Sums of squares for a spin-½ chain with XZ, X and Z terms

Each site n ∈ ℤ has a spin ½, with Pauli matrices Xₙ, Yₙ, Zₙ, and

H = Σₙ [XₙZₙ₊₁ − 0.5 Xₙ − Zₙ].

Bound the ground-state energy per site, e, by writing H as a constant plus squares.

Bounds are rounded outwards (lower ones down, upper ones up), but values after ≈ are rounded to the nearest. Gaps come from the printed numbers.

Term by term, e ≥ −2.5. Anticommuting terms do better, with a term shared among its translates where that helps: (−0.5X₁ − Z₁)² = 1.25 and (0.5X₁Z₂ + 0.5X₂Z₃)² = 0.5, so e ≥ −√1.25 − √0.5 ≥ −1.826.

A square A†A has a nonnegative mean, and a Pauli string's lies in [−1, 1]. Write ≃ for equality once summed over translates.
A = 8 − 2X₁ − 7Z₂ + 3X₁Z₂ + 4X₂Z₃ + X₁X₂Z₃ has A†A = 143 − 66X₁ − 124Z₂ + 76X₁Z₂ + 60X₂Z₃ ≃ 143 − 66X₁ − 124Z₁ + 136X₁Z₂.
The summand of H is then ≃ (1/136) A†A − 143/136 − (1/68) X₁ − (3/34) Z₁, so e ≥ −143/136 − 1/68 − 3/34 = −157/136 ≈ −1.1544.

A better choice:
B = 5 − 8X₁ − 6iY₁ − 5Z₂ + 8X₁Z₂ + 6iY₁Z₂ has B†B = 250 − 160X₁ − 192Z₁ − 250Z₂ + 160X₁Z₂ + 192Z₁Z₂ ≃ 250 − 160X₁ − 442Z₁ + 160X₁Z₂ + 192Z₁Z₂.
C = 11 + 3iY₂ − 7Z₃ − 2iY₁Z₂ + 8X₂Z₃ + 4iY₂Z₃ + 4X₃Z₄ has C†C = 279 − 112X₂ − 64Z₂ − 130Z₃ + 176X₂Z₃ − 48Z₂Z₃ + 88X₃Z₄ − 32Y₁Y₂Z₃ + 32Y₂Y₃Z₄ ≃ 279 − 112X₁ − 194Z₁ + 264X₁Z₂ − 48Z₁Z₂.
The summand of H is then ≃ 0.00082 B†B + 0.00328 C†C − 1.12012 − 0.00144 X₁ − 0.00124 Z₁ + 0.00288 X₁Z₂, so e ≥ −1.12012 − 0.00144 − 0.00124 − 0.00288 = −1.12568.

Matrix-product states of bond dimension χ give e ≤ −1.117414 (χ = 2), −1.117478 (χ = 4) and −1.117479 (χ = 8 to 32). From its unrounded means, the best has ⟨B†B⟩ = 1.34 and ⟨C†C⟩ = 1.003. With their weights these contribute 0.00110 + 0.00329 = 0.00439 to its excess of about 0.00820 over −1.12568, and the leftover strings the rest. The best product state found has −1.090592, which puts the correlation energy at about 0.026887. Gaps to −1.117479 below are fractions of that.

A semidefinite program finds the best squares built from all strings, of limited length, in a window of sites, with leftover terms of H bounded by their size:

most factors | most sites spanned | window | strings | e ≥ | gap | time
1 | 1 | 4 | 13 | −1.25001 | 493% | 0.01 s
1 | 1 | 12 | 37 | −1.25001 | 493% | 0.02 s
2 | 2 | 4 | 40 | −1.11769 | 0.78% | 0.04 s
2 | 2 | 10 | 112 | −1.117532 | 0.20% | 0.5 s
2 | 3 | 6 | 100 | −1.117488 | 0.033% | 0.3 s
3 | 3 | 4 | 112 | −1.117540 | 0.23% | 0.3 s
3 | 3 | 6 | 208 | −1.117482 | 0.011% | 3 s

So −1.117482 ≤ e ≤ −1.117479. The lower bound comes from the row (3, 3, 6), by a separate certificate that is not printed.

uncertified mean | best row's optimum | trial state
XₙZₙ₊₁ | −0.402 | −0.402
Xₙ | −0.362 | −0.362
Zₙ | 0.896 | 0.896
ZₙZₙ₊₁ | 0.802 | 0.802